Two-sided Dirac bounds for a muon bound to a uniformly charged Gd nucleus

In the continuum in three dimensions (ħ = c = 1, unit mass), the radial Dirac equations are G′ + κG/r = (1 + E − V)F and F′ − κF/r = (1 − E + V)G, with V = −0.467(3 − r²/12.25)/7 for r < 3.5 and −0.467/r beyond. This models a fixed nucleus with Z = 64, with rounded parameters and no other forces, and mc² is taken as 105.7 MeV. Bound the lowest level above −1 for κ = −1 (1s1/2), κ = −2 (2p3/2) and κ = 1 (2p1/2). Errors are relative to the binding energy 1 − E.

Bounds are rounded outwards (lower ones down, upper ones up). Errors come from the printed numbers.

Eliminating F shows that Q = ∫[(G′ + κG/r)²/(1 + E − V) + (1 − E + V)G²] dr vanishes on an eigenfunction. Its denominator is positive for E > −1, as V ≤ 0. Completing the square with any guess y(r) for −F/G gives Q ≥ ∫(1 + y²)(L − E)G² dr, where L = V + (1 − y² + y′ − 2κy/r)/(1 + y²). So E ≥ inf L. Since Q falls as E rises, any G with Q < 0 at a trial energy under 1 puts a level below it (Talman's minimax). Averages are taken in G². From a simple start, and with coefficients from convex optimization, each step adds the term that does best and can be rounded and proved in interval arithmetic, with near ties going to the shorter formula. A few of the others, picked by rank, are compared with it, using unrounded and uncertified optima. The tables give L at a few radii, the lower bound's error, and the time to round and prove it. Errors are measured from the middle of a validated node count's interval.

Take κ = −1 (1s1/2). As V ≥ −0.467/r, E ≥ √(1 − 0.467²) ≥ 0.8842 (64%).
1. With y = 0.16, L = V + (0.9744 + 0.32/r)/1.0256 ≥ 0.9028, tightest at r ≈ 3.1.
2. Adding r e^(−0.1r) removes 72% of the error. That gain would be 98% as large with e^(−0.5r) and 36% with r/(0.5 + r). The constant drops out. With y = 0.0506r e^(−0.1r), y′ + 2y/r = 0.00506(30 − r)e^(−0.1r) and L ≥ 0.9219, tightest at r ≈ 2.5 and 11.
3. Adding r/(25 + r²) removes 44% of the error. That gain would be 81% as large with r e^(−0.05r) and 4.3% with r/(0.5 + r). With y = 0.03r e^(−0.1r) + 0.7r/(25 + r²), y′ + 2y/r = 0.003(30 − r)e^(−0.1r) + 0.7(75 + r²)/(25 + r²)² and L ≥ 0.9252, tightest at r ≈ 3.2 and 7.3.
4. Adding r/(4 + r²) removes 43% of the error. That gain would be 96% as large with r/√(4 + r²) and 4.7% with r/(10 + r). With y = 0.026r e^(−0.1r) + 0.9r/(25 + r²) − 0.076r/(4 + r²), y′ + 2y/r = 0.0026(30 − r)e^(−0.1r) + 0.9(75 + r²)/(25 + r²)² − 0.076(12 + r²)/(4 + r²)² and L ≥ 0.927, tightest at r ≈ 3.0 and 7.1.
A node count gives 0.9293876 < E < 0.9293877.
step | L(0.9) | L(2.5) | L(4.5) | L(7.4) | L(10) | error | time
1 | 1.1010 | 0.9088 | 0.9156 | 0.9291 | 0.9346 | 38% | 10 ms
2 | 0.9351 | 0.9220 | 0.9355 | 0.9279 | 0.9223 | 11% | 50 ms
3 | 0.9585 | 0.9290 | 0.9283 | 0.9255 | 0.9285 | 5.9% | 90 ms
4 | 0.9306 | 0.9286 | 0.9304 | 0.9272 | 0.9309 | 3.4% | 0.2 s
G = r e^(−0.28r) has ⟨V⟩ ≈ −0.106828 and ⟨0.28²/(1.9317 − V)⟩ ≈ 0.038480, whose sum is below −0.0683, so E ≤ 0.9317 (3.3%). G = r e^(−0.359√(r² + 9)) has ⟨V⟩ ≈ −0.11142695 and ⟨(0.359r/√(9 + r²))²/(1.929436 − V)⟩ ≈ 0.04086209, whose sum is below −0.070564, so E ≤ 0.929436 (0.068%). The Schrödinger equation gives about 0.929853, rest mass included, which these bounds exclude even without the node count.

Take κ = −2 (2p3/2). As V ≥ −0.467/r, E ≥ √(1 − (0.467/2)²) ≥ 0.97235 (2.0%).
1. With y = 0.1184, L = V + (0.98598144 + 0.4736/r)/1.01401856 ≥ 0.97235, tightest at r = ∞.
A node count gives 0.97289115 < E < 0.97289116.
step | L(3) | L(6) | L(10) | L(16) | L(20) | error | time
1 | 0.97691 | 0.97236 | 0.97236 | 0.97235 | 0.97235 | 2.0% | 10 ms
G = r² e^(−0.23r) has ⟨V⟩ ≈ −0.05318078 and ⟨0.23²/(1.972934 − V)⟩ ≈ 0.02611387, whose sum is below −0.027066, so E ≤ 0.972934 (0.16%). G = r² e^(−0.238√(r² + 4)) has ⟨V⟩ ≈ −0.053446952 and ⟨(0.238r/√(4 + r²))²/(1.9728976 − V)⟩ ≈ 0.026344516, whose sum is below −0.0271024, so E ≤ 0.9728976 (0.024%).

Take κ = 1 (2p1/2).
1. With y = −1.38/r + 0.11, y′ − 2y/r = 4.14/r² − 0.22/r and L ≥ 0.9708, tightest at r ≈ 7.4.
2. Adding r/√(400 + r²) removes 44% of the error. That gain would be 94% as large with e^(−0.1r). With y = −1.38/r + 0.1067 + 0.012r/√(400 + r²), y′ − 2y/r = 4.14/r² − 0.2134/r − 0.024(200 + r²)/(400 + r²)^(3/2) and L ≥ 0.97132, tightest at r ≈ 3.4 and 9.0.
A node count gives 0.9719831 < E < 0.9719832.
step | L(3) | L(5.7) | L(9.6) | L(15) | L(20) | error | time
1 | 0.9751 | 0.9711 | 0.9711 | 0.9720 | 0.9726 | 4.2% | 80 ms
2 | 0.97448 | 0.97159 | 0.97135 | 0.97143 | 0.97144 | 2.4% | 0.2 s
G = r² e^(−0.24r) has ⟨V⟩ ≈ −0.05541521 and ⟨(3/r − 0.24)²/(1.972033 − V)⟩ ≈ 0.02744756, whose sum is below −0.027967, so E ≤ 0.972033 (0.18%). G = r² e^(−0.247√(r² + 4)) has ⟨V⟩ ≈ −0.05530449 and ⟨(3/r − 0.247r/√(4 + r²))²/(1.972 − V)⟩ ≈ 0.02730377, whose sum is below −0.028, so E ≤ 0.972 (0.060%).

Without the node counts, the best bounds above put E(−2) − E(−1) between 4.53 and 4.86 MeV, and E(1) − E(−2) between −0.17 and −0.03 MeV, which fixes the sign of this spin–orbit splitting.